Relaxation rate of a facilitated spin chain with additive rates

In equilibrium the sites of an infinite chain independently hold 0 or 1, with probabilities 1/4 and 3/4. Site i is redrawn at a rate equal to the number of the sets {i + 2} and {i − 1, i + 3} that hold only 1's. Bound the generator's gap Δ.

All bounds are rounded outwards (lower ones down, upper ones up). The percentage width comes from the printed bounds, as does the percentage after “at least”, which is rounded down.

Minus the generator is H = Σhᵢ, where hᵢ = g(1 − average over site i), and the rate g depends on the context, which is written with a dot for that site. A site with 111 on its right is always mobile, so that string can spread to free any site, and only constants are invariant.

On 2 free sites (in parentheses) between fixed ones, the nonzero blocks of H are
0(00,01)010 (and 8 more with this spectrum): [[3,−3], [−1,1]]/4, eigenvalues 0, 1
0(00,01,10,11)101 (and 1 more with this spectrum): [[3,0,−3,0], [0,3,0,−3], [−1,0,4,−3], [0,−1,−1,2]]/4, eigenvalues 0, 1/2, 1, 3/2
0(00,01,10,11)110 (and 1 more with this spectrum): [[6,−3,−3,0], [−1,4,0,−3], [−1,0,4,−3], [0,−1,−1,2]]/4, eigenvalues 0, 1 (×2), 2
0(00,01,10,11)111 (and 1 more with this spectrum): [[6,−3,−3,0], [−1,4,0,−3], [−1,0,7,−6], [0,−1,−2,3]]/4, eigenvalues 0, 1, 3/2, 5/2
0(10,11)011: [[3,−3], [−1,1]]/2, eigenvalues 0, 2
1(00,01,10,11)110: [[9,−3,−6,0], [−1,7,0,−6], [−2,0,5,−3], [0,−2,−1,3]]/4, eigenvalues 0, 1, 2, 3
1(00,01,10,11)111: [[9,−3,−6,0], [−1,7,0,−6], [−2,0,8,−6], [0,−2,−2,4]]/4, characteristic polynomial x(x − 2)(2x² − 10x + 11), eigenvalues 0, (5 − √3)/2, 2, (5 + √3)/2

On 3 free sites, the slowest blocks of H are
0(000,001,010,011,100,101,110,111)010 (and 2 more with this spectrum): [[3,−3,0,0,0,0,0,0], [−1,4,0,0,0,−3,0,0], [0,0,3,−3,0,0,0,0], [0,0,−1,4,0,0,0,−3], [0,0,0,0,6,−3,−3,0], [0,−1,0,0,−1,5,0,−3], [0,0,0,0,−1,0,4,−3], [0,0,0,−1,0,−1,−1,3]]/4, characteristic polynomial x(2x − 1)(x − 1)²(2x − 3)²(4x² − 10x + 3), eigenvalues 0, (5 − √13)/4, 1/2, 1 (×2), 3/2 (×2), …
0(000,001,010,011,100,101,110,111)011 (and 1 more with this spectrum): [[3,−3,0,0,0,0,0,0], [−1,4,0,0,0,−3,0,0], [0,0,6,−6,0,0,0,0], [0,0,−2,5,0,0,0,−3], [0,0,0,0,6,−3,−3,0], [0,−1,0,0,−1,5,0,−3], [0,0,0,0,−1,0,7,−6], [0,0,0,−1,0,−1,−2,4]]/4, eigenvalues 0, 0.356, 0.600, 1.04, 1.39, …

Upper bounds. A test function Σₓe^(ikx)uₓ gives Δ ≤ f/S, its Dirichlet form over its variance, per site. Below, [w] is 1 where the string w occurs and 0 elsewhere. For u = [000000] at k = 0, f sums probability × rate × |change|² over one direction of each move that contributes: 00000(1→0)01 9/65536 × 1/4 × 4; 00000(1→0)11 27/65536 × 1/4 × 1; 10000(1→0)01 27/65536 × 1/4 × 1. S is the Fourier sum of the covariances at all distances, and both come from unrounded values. The best few distinct bounds from each length of string, with k the best multiple of π/2 or π/3 for each u:
u | mean | covariance at distance 0, 1, … | k | S | f | Δ ≤
[0] | 1/4 | 3/16 | 0 | 3/16 | 63/256 | 21/16
[00] | 1/16 | 15/256, 3/256 | 0 | 21/256 | 117/1024 | 39/28
[01] | 3/16 | 39/256, −9/256 | π | 57/256 | 279/1024 | 93/76
[000] | 1/64 | 63/4096, 15/4096, 3/4096 | 0 | 99/4096 | 117/4096 | 13/11
[101] | 9/64 | 495/4096, −81/4096, 27/4096 | π | 711/4096 | 1035/4096 | 115/79
[0000] | 1/256 | 255/65536, 63/65536, 15/65536, 3/65536 | 0 | 417/65536 | 45/8192 | 120/139
[00000] | 1/1024 | 0.000976, 0.000243, 0.0000601, 0.0000143, … | 0 | 1695/1048576 | 45/32768 | 96/113
[000000] | 1/4096 | 0.000244, 0.0000610, 0.0000152, 3.76×10⁻⁶, … | 0 | 6813/16777216 | 45/131072 | 640/757
Optimizing u on 2, 3, 7, 9 sites (2, 4, 64, 256 parameters, 0.3 s) gives Δ ≤ 1.22, 0.980, 0.594, 0.556 at k = 0.

Lower bounds. Let εₘ be the least nonzero level of m consecutive terms with the worst fixed boundary. Terms more than 3 apart commute, so their products are ≥ 0, and ‖h‖ ≤ 2. Squaring the block and adding its translates, as Knabe did, then gives Δ ≥ (mεₘ − 3² × 2)/(m − 3), which no length below makes positive. More flexibly, a semidefinite program makes Σᵢⱼhᵢhⱼ/(m − |i − j|) − γΣhᵢ/m + Y⊗1 − 1⊗Y ≥ 0 on the block, where Y acts on the excited states of m − 1 terms, within each class of strings that they connect. Over all translates Y cancels and only distant products are missing, so H² ≥ γH and Δ ≥ γ.
m | largest matrix | εₘ ≥ | that boundary | unknowns in Y | γ | seconds
4 | 16 | 0.2868 | 0…010 | 318 | 0.231 | 0.1
5 | 32 | 0.2868 | 0…100 | 1400 | 0.348 | 1
6 | 64 | 0.2868 | 0…000 | 5876 | 0.348 | 29
7 | 128 | 0.2868 | 0…000 | – | not run | 0.1
8 | 256 | 0.2868 | 0…000 | – | not run | 0.3

What mattered at m = 5. Each version of that inequality is limited by a worst block state (uncertified), whose products at distance 0, 1, … add up to about the best γ, in units of its energy. With Y = 0 it has 16, 34, 34, 16, ≈0% of its energy on successive terms, whereas Y forces equal shares.
version | % of its energy in the leading contexts | products by distance | γ
Y = 0 | 0·010: 41, 1·101: 29, 0·111: 12, 1·010: 8, the rest: 10 | 1.000, −0.328, −0.749, 0.002, ≈0 | none
no products beyond distance 3 | 0·010: 77, 1·101: 10, 1·001: 9, 1·010: 2, the rest: 2 | 1.006, −0.129, −0.422, −0.186 | 0.269
full | 0·010: 45, 1·010: 24, 1·101: 18, 1·110: 7, the rest: 6 | 1.001, −0.265, −0.419, 0.027, 0.005 | 0.348

So 0.348 ≤ Δ ≤ 0.556, a width of 37% of the upper bound. The level ε₈ ≤ 0.2869, with 14, 36, 36, 14, ≈0, ≈0, ≈0, ≈0% of its energy on successive terms (averaged over its degenerate states), lies at least 17% below Δ: the ends put it inside the bulk gap.